Band minimum with Rashba spin–orbit coupling and a Zeeman term, in a rectangular lattice with plane group pm

A spin-½ particle in the infinite plane has H = p² + 0.3 p₁σy − 0.3 p₂σx + 0.05 σz + V, where p₁ and p₂ are the components of −i∇ along ∇x and across it (on the side of ∇y), and

V = 0.3 C₁ + 0.3 C₂ − 0.2 C₃
C₁ = cos x
C₂ = sin y
C₃ = cos x cos y

The coordinates are the phases bᵢ·r of the cell's reciprocal basis, so ∇² = ∂x² + 1.5∂y², with energies in units of ħ²b₁²/2m. Reciprocal vectors G = (h, j) have integer entries, and |G|² = h² + 1.5j². Bound its least energy E₁ over all Bloch vectors.

Bounds are rounded outwards (lower ones down, upper ones up), and squared distances are rounded up. Percentages come from the printed numbers.

Term by term V ≥ −(0.3×1 + 0.3×1 + 0.2×1) = −0.8, and subdividing the cell proves V ≥ v = −0.661. First bound E₀, the least energy of p² + V, whose eigenfunction is positive and so fully symmetric.

function | t = p² | mean square
f₁ = 1 | 0 | 1
f₂ = cos x | 1 | 1/2
f₃ = cos y | 1.5 | 1/2
f₄ = sin y | 1.5 | 1/2
f₅ = cos x cos y | 2.5 | 1/4
f₆ = cos x sin y | 2.5 | 1/4
f₇ = cos 2x | 4 | 1/2
f₈ = cos 2x cos y | 5.5 | 1/4

C₁f₁ = f₂
C₂f₁ = f₄
C₃f₁ = f₅
Vf₁ = 0.3 f₂ + 0.3 f₄ − 0.2 f₅
C₁f₂ = (1/2) f₁ + (1/2) f₇
C₂f₂ = f₆
C₃f₂ = (1/2) f₃ + (1/2) f₈
Vf₂ = 0.15 f₁ − 0.1 f₃ + 0.3 f₆ + 0.15 f₇ − 0.1 f₈

Orthogonal to f₁ and f₂, p² + V ≥ t + v ≥ 1.5 − 0.661 = 0.839. So E = −0.096 is a lower bound if the Schur complement of p² + V − E on f₁ and f₂ is nonnegative. Each other function lowers that by at most the product of its couplings over t + v − E, which leaves [[a, b], [b, c]], with
a = 0.096 − 0.045/0.935 − 0.01/1.935 ≥ 0.0427
c = 0.548 − 0.005/0.935 − 0.0225/1.935 − 0.01125/3.435 − 0.0025/4.935 ≥ 0.5272
b = 0.15
As a > 0 and ac ≥ b², E₀ ≥ −0.096. From above, f₁ + u f₂ has energy (0.3 u + 0.5 u²)/(1 + 0.5 u²), and u = −0.29 gives E₀ ≤ −0.043. More functions give −0.07715 ≤ E₀ ≤ −0.07714.

Without V the least energy is min [p² − √(0.09 p² + 0.0025)] = −0.05, so E₁ ≥ −0.7110. Multiplying the minimizing spinor plane wave by that eigenfunction gives E₁ ≤ E₀ − 0.05 ≤ −0.1271. Completing squares, H = (p₁ + 0.15σy)² + (p₂ − 0.15σx)² − 0.045 + 0.05σz + V. A gauge field, even a matrix one, can't bring the kinetic energy below that of the spinor's modulus, so this diamagnetic inequality gives E₁ ≥ E₀ − 0.045 − 0.05 ≥ −0.1722. Or give a share s of p² to the spin terms and the rest to V, and add the two parts' least energies. These rows include the best of s = 0.1, 0.2, …, 0.9:

s | spin part ≥ | lattice part ≥ | E₁ ≥
0.1 | −0.2278 | −0.0853 | −0.3131
0.3 | −0.0834 | −0.1077 | −0.1911
0.5 | −0.0589 | −0.1449 | −0.2038

V's symmetries, with the spin turned to match and time reversed for each reflection, leave 1/2 of the zone, a quadrilateral with corners X = (1/2, 0), X′ = (−1/2, 0), S = (1/2, 1/2) and S′ = (−1/2, 1/2). Keep 82 spinor waves, and use H ≥ p² − 0.3 |p| − 0.711 on the rest, with |p| ≥ |G| − max |k|, in a Schur complement at energy 0.7, to get a lower matrix. Cut the domain into cells, and let μ be the lower matrix's least eigenvalue at k, which is at most the lowest band there. For any point c, μ − |k − c|² is concave in k, so its least value at the corners bounds the whole cell. With rounded entries, eight triangles give E₁ ≥ −0.1616:

corners | μ there | c | squared distance to c | least difference
(−1/4, 0), X′, (−1/4, 1/8) | −0.1120, −0.0480, −0.1018 | (−0.25, 0.04) | 0.0024, 0.0649, 0.0109 | −0.1144
(0, 0), (−1/4, 0), (−1/4, 1/8) | −0.1325, −0.1120, −0.1018 | (−0.08, 0.04) | 0.0088, 0.0313, 0.0398 | −0.1433
(0, 0), (−1/4, 1/8), (0, 1/4) | −0.1325, −0.1018, −0.0950 | (−0.05, 0.08) | 0.0121, 0.0431, 0.0459 | −0.1449
(0, 1/4), X′, S′ | −0.0950, −0.0480, 0.1362 | (−0.22, 0.14) | 0.0666, 0.1078, 0.2728 | −0.1616
(0, 1/4), S, S′ | −0.0950, 0.1362, 0.1362 | (0, 0.4) | 0.0338, 0.2650, 0.2650 | −0.1288
(1/4, 1/8), (0, 0), (0, 1/4) | −0.1020, −0.1325, −0.0950 | (0.05, 0.08) | 0.0431, 0.0121, 0.0459 | −0.1451
X, (0, 0), (1/4, 1/8) | −0.0480, −0.1325, −0.1020 | (0.17, 0) | 0.1089, 0.0289, 0.0299 | −0.1614
X, S, (0, 1/4) | −0.0480, 0.1362, −0.0950 | (0.22, 0.14) | 0.1078, 0.2728, 0.0666 | −0.1616

Ritz's value at about (0.002, 0), found by the bisection below, gives E₁ ≤ −0.132425. The slack is the distance to the best upper bound, as a share of E₀ − E₁ ≈ 0.0553. Now bisect the worst cell repeatedly, each half keeping its parent's bound if that is better. Here the corner values and distances aren't rounded.

method | E₁ ≥ | slack | time
diamagnetic | −0.1722 | 72% | –
sharing, s = 0.3 | −0.1911 | 106% | –
two triangles | −0.3223 | 343% | 19 ms
eight triangles | −0.1599 | 50% | 0.1 s
30 triangles | −0.1337 | 2.3% | 0.4 s
120 triangles | −0.132427 | 0.0036% | 1.6 s

So −0.132427 ≤ E₁ ≤ −0.132425. The spin terms gain between 1.10 and 1.11 times what they do without V. At other couplings:

spin–orbit terms times | E₀ − E₁ | without V | a near-best k
0.5 | [0.0512, 0.0513] | 0.0500 | (0, 0)
1 | [0.0552, 0.0553] | 0.0500 | (0.002, 0)
1.5 | [0.0724, 0.0727] | 0.0630 | (0.09, 0.14)